Kerr modes with frequency doubling on a tetrahedron

The a are boson annihilation operators, with no limit on the numbers n = a†a. Enclose the lowest eigenvalue E₀ of
  (a) H = a₂†a₂ + a₄†a₄ + 2a₁†²a₁² + a₂†²a₂² + 2a₃†²a₃² + a₄†²a₄² − (2a₂†²a₁ + 6a₃†²a₁ + 2a₄†²a₁ + a₃†²a₂ + a₄†²a₂ + a₄†²a₃ + h.c.)
  (b) H = a₁†a₁ + a₂†a₂ + a₃†a₃ + a₄†a₄ + 2a₁†²a₁² + 2a₂†²a₂² + 2a₃†²a₃² + 2a₄†²a₄² − (3a₂†²a₁ + 3a₃†²a₁ + 3a₄†²a₁ + 3a₃†²a₂ + 3a₄†²a₂ + 3a₄†²a₃ + h.c.)
  (c) H = −2a₁†a₁ − 2a₂†a₂ − 4a₃†a₃ − 2a₄†a₄ + 3a₁†²a₁² + 3a₂†²a₂² + a₃†²a₃² + 3a₄†²a₄² − (3a₂†²a₁ + 2a₃†²a₁ + 3a₄†²a₁ + 2a₃†²a₂ + 3a₄†²a₂ + 2a₄†²a₃ + h.c.)
  (d) H = 2a₁†a₁ + 2a₂†a₂ + 2a₃†a₃ + 2a₄†a₄ + 2a₁†²a₁² + 2a₂†²a₂² + 2a₃†²a₃² + 3a₄†²a₄² − (2a₂†²a₁ + 4a₃†²a₁ + 4a₄†²a₁ + 4a₃†²a₂ + 4a₄†²a₂ + 4a₄†²a₃ + h.c.)

(a) With |A|² = A†A, put each term that changes the n's into a square:
  (2/3)|3a₁ − a₂²|² = 6a₁†a₁ + (2/3)a₂†²a₂² − (2a₂†²a₁ + h.c.)
  (3/2)|4a₁ − a₃²|² = 24a₁†a₁ + (3/2)a₃†²a₃² − (6a₃†²a₁ + h.c.)
  (1/2)|4a₁ − a₄²|² = 8a₁†a₁ + (1/2)a₄†²a₄² − (2a₄†²a₁ + h.c.)
  (1/3)|3a₂ − a₃²|² = 3a₂†a₂ + (1/3)a₃†²a₃² − (a₃†²a₂ + h.c.)
  (1/4)|4a₂ − a₄²|² = 4a₂†a₂ + (1/4)a₄†²a₄² − (a₄†²a₂ + h.c.)
  (1/4)|4a₃ − a₄²|² = 4a₃†a₃ + (1/4)a₄†²a₄² − (a₄†²a₃ + h.c.)
Since a†²a² = n(n − 1), what is left is a function of each whole number n:
  2n₁(n₁ − 1) − 38n₁ ≥ −200, at n₁ = 10
  (1/3)n₂(n₂ − 1) − 6n₂ ≥ −30, at n₂ = 9
  (1/6)n₃(n₃ − 1) − 4n₃ ≥ −26, at n₃ = 12
  n₄ ≥ 0, at n₄ = 0
The squares are nonnegative, so adding all this gives E₀ ≥ −256.

For an upper bound, take coherent states with α = (3, 3, 3.5, 3.5), which replace each a and a† by its α. Then ⟨H⟩ = 9 + 12.25 + 2·81 + 81 + 2·150.0625 + 150.0625 − 4·27 − 12·36.75 − 4·36.75 − 2·36.75 − 2·36.75 − 2·42.875 = −214.3125.

Hence −256 ≤ E₀ ≤ −214.3125, a gap of 19% of the trial energy's depth below the vacuum (at 0).

(b) Take
  |3a₁ − a₂²|² = 9a₁†a₁ + a₂†²a₂² − (3a₂†²a₁ + h.c.)
  (3/4)|4a₁ − a₃²|² = 12a₁†a₁ + (3/4)a₃†²a₃² − (3a₃†²a₁ + h.c.)
  (1/2)|6a₁ − a₄²|² = 18a₁†a₁ + (1/2)a₄†²a₄² − (3a₄†²a₁ + h.c.)
  (3/4)|4a₂ − a₃²|² = 12a₂†a₂ + (3/4)a₃†²a₃² − (3a₃†²a₂ + h.c.)
  (3/4)|4a₂ − a₄²|² = 12a₂†a₂ + (3/4)a₄†²a₄² − (3a₄†²a₂ + h.c.)
  (3/4)|4a₃ − a₄²|² = 12a₃†a₃ + (3/4)a₄†²a₄² − (3a₄†²a₃ + h.c.)
What is left is
  2n₁(n₁ − 1) − 38n₁ ≥ −200, at n₁ = 10
  n₂(n₂ − 1) − 23n₂ ≥ −144, at n₂ = 12
  (1/2)n₃(n₃ − 1) − 11n₃ ≥ −66, at n₃ = 11
  n₄ ≥ 0, at n₄ = 0
So E₀ ≥ −410.

For an upper bound, take coherent states with α = (3, 3.2, 3.4, 3.8). Then ⟨H⟩ = 9 + 10.24 + 11.56 + 14.44 + 2·81 + 2·104.8576 + 2·133.6336 + 2·208.5136 − 6·30.72 − 6·34.68 − 6·43.32 − 6·36.992 − 6·46.208 − 6·49.096 = −344.8464.

Hence −410 ≤ E₀ ≤ −344.8464, a gap of 19% of the trial energy's depth below the vacuum (at 0).

(c) Take
  |3a₁ − a₂²|² = 9a₁†a₁ + a₂†²a₂² − (3a₂†²a₁ + h.c.)
  (1/3)|6a₁ − a₃²|² = 12a₁†a₁ + (1/3)a₃†²a₃² − (2a₃†²a₁ + h.c.)
  (3/4)|4a₁ − a₄²|² = 12a₁†a₁ + (3/4)a₄†²a₄² − (3a₄†²a₁ + h.c.)
  (1/3)|6a₂ − a₃²|² = 12a₂†a₂ + (1/3)a₃†²a₃² − (2a₃†²a₂ + h.c.)
  |3a₂ − a₄²|² = 9a₂†a₂ + a₄†²a₄² − (3a₄†²a₂ + h.c.)
  |2a₃ − a₄²|² = 4a₃†a₃ + a₄†²a₄² − (2a₄†²a₃ + h.c.)
What is left is
  3n₁(n₁ − 1) − 35n₁ ≥ −120, at n₁ = 6
  2n₂(n₂ − 1) − 23n₂ ≥ −78, at n₂ = 6
  (1/3)n₃(n₃ − 1) − 8n₃ ≥ −52, at n₃ = 12
  (1/4)n₄(n₄ − 1) − 2n₄ ≥ −5, at n₄ = 4
So E₀ ≥ −255.

For an upper bound, take coherent states with α = (2.2, 2.4, 3.6, 2.8). Then ⟨H⟩ = −2·4.84 − 2·5.76 − 4·12.96 − 2·7.84 + 3·23.4256 + 3·33.1776 + 167.9616 + 3·61.4656 − 6·12.672 − 4·28.512 − 6·17.248 − 4·31.104 − 6·18.816 − 4·28.224 = −210.328.

Hence −255 ≤ E₀ ≤ −210.328, a gap of 21% of the trial energy's depth below the vacuum (at 0).

(d) Take
  (2/3)|3a₁ − a₂²|² = 6a₁†a₁ + (2/3)a₂†²a₂² − (2a₂†²a₁ + h.c.)
  (2/3)|6a₁ − a₃²|² = 24a₁†a₁ + (2/3)a₃†²a₃² − (4a₃†²a₁ + h.c.)
  |4a₁ − a₄²|² = 16a₁†a₁ + a₄†²a₄² − (4a₄†²a₁ + h.c.)
  |4a₂ − a₃²|² = 16a₂†a₂ + a₃†²a₃² − (4a₃†²a₂ + h.c.)
  |4a₂ − a₄²|² = 16a₂†a₂ + a₄†²a₄² − (4a₄†²a₂ + h.c.)
  |4a₃ − a₄²|² = 16a₃†a₃ + a₄†²a₄² − (4a₄†²a₃ + h.c.)
What is left is
  2n₁(n₁ − 1) − 44n₁ ≥ −264, at n₁ = 11
  (4/3)n₂(n₂ − 1) − 30n₂ ≥ −184, at n₂ = 12
  (1/3)n₃(n₃ − 1) − 14n₃ ≥ −154, at n₃ = 21
  2n₄ ≥ 0, at n₄ = 0
So E₀ ≥ −602.

For an upper bound, take coherent states with α = (3.2, 3.4, 4, 3.8). Then ⟨H⟩ = 2·10.24 + 2·11.56 + 2·16 + 2·14.44 + 2·104.8576 + 2·133.6336 + 2·256 + 3·208.5136 − 4·36.992 − 8·51.2 − 8·46.208 − 8·54.4 − 8·49.096 − 8·57.76 = −498.2768.

Hence −602 ≤ E₀ ≤ −498.2768, a gap of 21% of the trial energy's depth below the vacuum (at 0).